Weighted clusters for the spin-1/2 Heisenberg model on the Cairo pentagonal lattice with the diagonals of its pentagons, J = (0.4, 1, 1, 0.6, −1)

Spins 1/2 sit on the infinite Cairo pentagonal lattice with the diagonals of its pentagons. Its 2D cell has six sites (A1, A2, B1 to B4), and B3(0,1) is B3 shifted by (0,1) cells. Each cell's 30 bonds form five symmetry classes:
class 1, J₁ = 0.4: A1–B1, A1–B2, A1–B3(0,1), A1–B4(1,0), A2–B1(−1,0), A2–B2, A2–B3, A2–B4(0,−1) (making a connected net)
class 2, J₂ = 1: B1–B3, B2–B4 (making dimers)
class 3, J₃ = 1: A1–A2, A1–A2(1,0), A1–A2(0,1), A1–A2(1,1) (diagonals, making a connected net)
class 4, J₄ = 0.6: B1–B2, B1–B2(1,0), B1–B4(1,0), B1–B4(1,−1), B2–B3, B2–B3(0,1), B3–B4(0,−1), B3–B4(1,−1) (diagonals, making a connected net)
class 5, J₅ = −1: A1–B1(0,1), A1–B2(1,0), A1–B3, A1–B4, A2–B1, A2–B2(0,−1), A2–B3(−1,0), A2–B4 (diagonals, making a connected net)
H = Σ J Sᵢ·Sⱼ counts each bond once, with ħ = 1. Bound the ground-state energy per site, e.

Bounds are rounded outwards (lower ones down, upper ones up). Gaps and percentages come from the printed numbers.

Let c₁, c₂, c₃, c₄, c₅ be the means of ⟨S·S⟩ over each class. Then e = (8/15)c₁ + (1/3)c₂ + (2/3)c₃ + 0.8 c₄ − (4/3)c₅. Adding angular momenta shows −c₅ ≥ −1/4 on a bond, 4c₃ ≥ −3/2 on a four-arm star (A1, A2, A2(1,0), A2(0,1), A2(1,1)), c₂ + 2c₄ ≥ −3/4 on a triangle (B1, B2, B3), 2c₁ + c₃ ≥ −3/4 on a triangle (A1, A2, B2) and 4c₁ + 4c₄ ≥ −2 on a square pyramid (A1, B1, B3(0,1), B2, B4(1,0)). Multiplying by 4/3, 7/60, 1/3, 0.2 and 1/30 and summing gives e ≥ −0.9750.

Any state bounds e from above. These repeat a unit along the given cell vectors, perhaps with commuting or disjoint gates on top, so that interval arithmetic can evaluate them on the infinite lattice.
optimized unit | repeated by | e ≤
18 unentangled spins | (1,0) (0,3) | −0.4257
18 spins with 90 commuting gates exp(−iθSᶻSᶻ), one a bond, in local axes | (1,0) (0,3) | −0.5136
one 16-site and one 2-site cluster | (1,1) (1,−2) | −0.5117
one 16-site and one 2-site cluster joined by four 4-site and one 2-site gate | (1,1) (1,−2) | −0.5255

For Anderson's cluster bound, spread one cell's total couplings, 3.2 for c₁, 2 for c₂, 4 for c₃, 4.8 for c₄ and −8 for c₅, over the matching terms in a cluster, to make an operator W. Averaged over its symmetry copies, ⟨W⟩ = 6e in the ground state, so e ≥ λ/6 for its lowest eigenvalue λ. The weights can be tuned, and other terms added with weights that cancel over equivalent places, since neither changes that average. These are six of 47 clusters tried with tuned weights, each the best trade-off of bound and simplicity in its size range, except V, picked as a weaker contrast:
I, B1 with four of its nine neighbours and two further sites: B1, A1, A2(1,0), B2(1,0), B4(1,0), A1(1,0), A2(1,1)
II, B1 with six of its nine neighbours and two further sites: B1, A1, A2(1,0), B2(1,0), B4(1,0), A2, A1(0,−1), A1(1,0), A2(1,1)
III, A1 with ten of its twelve neighbours: A1, B1, B4(1,0), B2(1,0), A2(1,0), B3, B2, A2, B3(0,1), B4, A2(1,1)
IV, A1 with its twelve neighbours: A1, B1, B2, B3(0,1), B4(1,0), B3, B4, B1(0,1), B2(1,0), A2, A2(1,0), A2(0,1), A2(1,1)
V, a tetrahedron with nine of its 17 neighbours: A1, A2, B1, B3, B4(1,−1), A1(0,−1), A2(1,0), B4(1,0), B4(0,−1), B2(1,0), B2(0,−1), A1(−1,−1), A2(1,1)
VI, a class-2 bond with its ten neighbours and four further sites: B1, B3, B2, B4(1,−1), A1, A2, A1(0,−1), A2(1,0), B2(1,0), B2(0,−1), B4(1,0), B4(0,−1), A1(1,0), A2(0,−1), A1(−1,−1), A2(1,1)

The table has certified lower bounds on e, with the number of free weights in brackets. The gap is from a row's best bound to the best trial state's energy, relative to that energy's magnitude, 0.5255.
cluster | sites | bonds by class | equal weights | tuned weights | added pair terms | added four-site terms | gap | seconds
I | 7 | 6+1+4+2+4 | −0.7943 | −0.7137 (5) | none free | −0.7135 (15) | 36% | <0.1
II | 9 | 6+1+7+2+6 | −0.7879 | −0.6815 (8) | −0.6813 (9) | −0.6748 (28) | 28% | 0.2
III | 11 | 9+3+3+7+9 | −0.7409 | −0.6411 (26) | −0.6387 (40) | not run | 22% | 1
IV | 13 | 12+4+4+8+12 | −0.6914 | −0.6156 (5) | −0.6156 (6) | not run | 17% | 2
V | 13 | 12+3+6+6+10 | −0.7134 | −0.6464 (15) | −0.6444 (21) | not run | 23% | 2
VI | 16 | 16+3+10+8+12 | −0.7601 | −0.6212 (10) | −0.6210 (13) | not run | 18% | 23
On IV, tuned weights close 46% of the gap from −0.6914 and added pair terms none. The 11 sites of III beat the 13 of V by 0.0057.

Number the sites of IV from 1 to 13. Each row's terms share its weight evenly.
for | terms | equal weight | mean in a ground state of that W | tuned weight
c₁ | 1–2, 1–3, 1–4, 1–5 | 16/15 | −0.128 | 2.42
c₁ | 2–11, 3–10, 4–12, 5–13 | 16/15 | −0.084 | 0.79
c₁ | 6–10, 7–12, 8–13, 9–11 | 16/15 | −0.426 | −0.01
c₂ | 2–6, 3–7, 4–8, 5–9 | 2 | −0.450 | 2
c₃ | 1–10, 1–11, 1–12, 1–13 | 4 | −0.279 | 4
c₄ | 2–3, 2–5, 3–4, 4–5 | 2.4 | −0.171 | 2.6
c₄ | 2–9, 3–6, 4–7, 5–8 | 2.4 | 0.010 | 2.2
c₅ | 1–6, 1–7, 1–8, 1–9 | −8/3 | 0.158 | −3.66
c₅ | 2–10, 3–12, 4–13, 5–11 | −8/3 | 0.223 | −0.19
c₅ | 6–11, 7–10, 8–12, 9–13 | −8/3 | 0.018 | −4.15
Equal weights let c₅ be 0.018 on 6–11 but 0.223 on the equivalent 2–10. Tuning gives these two terms the weights −1.0 and −0.048, and both means become 0.103 in a mixture of the tuned W's lowest states. For total Sᶻ = 1/2, 3/2, 5/2, 7/2, 9/2, W's lowest levels are −3.6949, −3.6949, −3.6939, −3.4800, −2.5314, and no other sector goes below the least of them. With these rounded weights, interval Cholesky factorization proves W ≥ −3.6949, so e ≥ −0.6159. The table's −0.6156 comes from a separate certificate, with the weights tuned to seven decimals.

The best lower bound is the table's entry for IV with tuned weights, whose certificate isn't printed. So −0.6156 ≤ e ≤ −0.5255, which is 0.0998 to 0.1899 below the unentangled state's −0.4257.
uncertified mean | optimum of cluster IV | best trial state | difference × coefficient in e
c₁ | −0.1004 | −0.0740 | 0.0141
c₂ | −0.3356 | −0.6866 | −0.1170
c₃ | −0.2788 | −0.2647 | 0.0094
c₄ | −0.1598 | −0.0031 | 0.1254
c₅ | 0.1024 | 0.0587 | 0.0583
The last column adds up to 0.0902, which differs from cluster IV's gap of 0.0901 owing to rounding.

Retuning cluster IV, without added terms, at other values of J₃ gives these bounds, beside some of its uncertified means:
J₃ | e ≥ | c₃
0.25 | −0.5613 | −0.02
0.5 | −0.5675 | −0.05
0.75 | −0.5792 | −0.11
1.25 | −0.6647 | −0.31
1.5 | −0.7171 | −0.32
2 | −0.8275 | −0.34
Used as a trial state at another J₃, the original ground state has energy e + ((2/3)c₃)(J₃ − 1), which can't be below that row's bound. Since e ≤ −0.5255, J₃ = 2 gives c₃ ≥ (−0.8275 + 0.5255)/(2/3) ≥ −0.453 and J₃ = 0.25 gives c₃ ≤ (−0.5613 + 0.5255)/(−0.5) ≤ 0.072.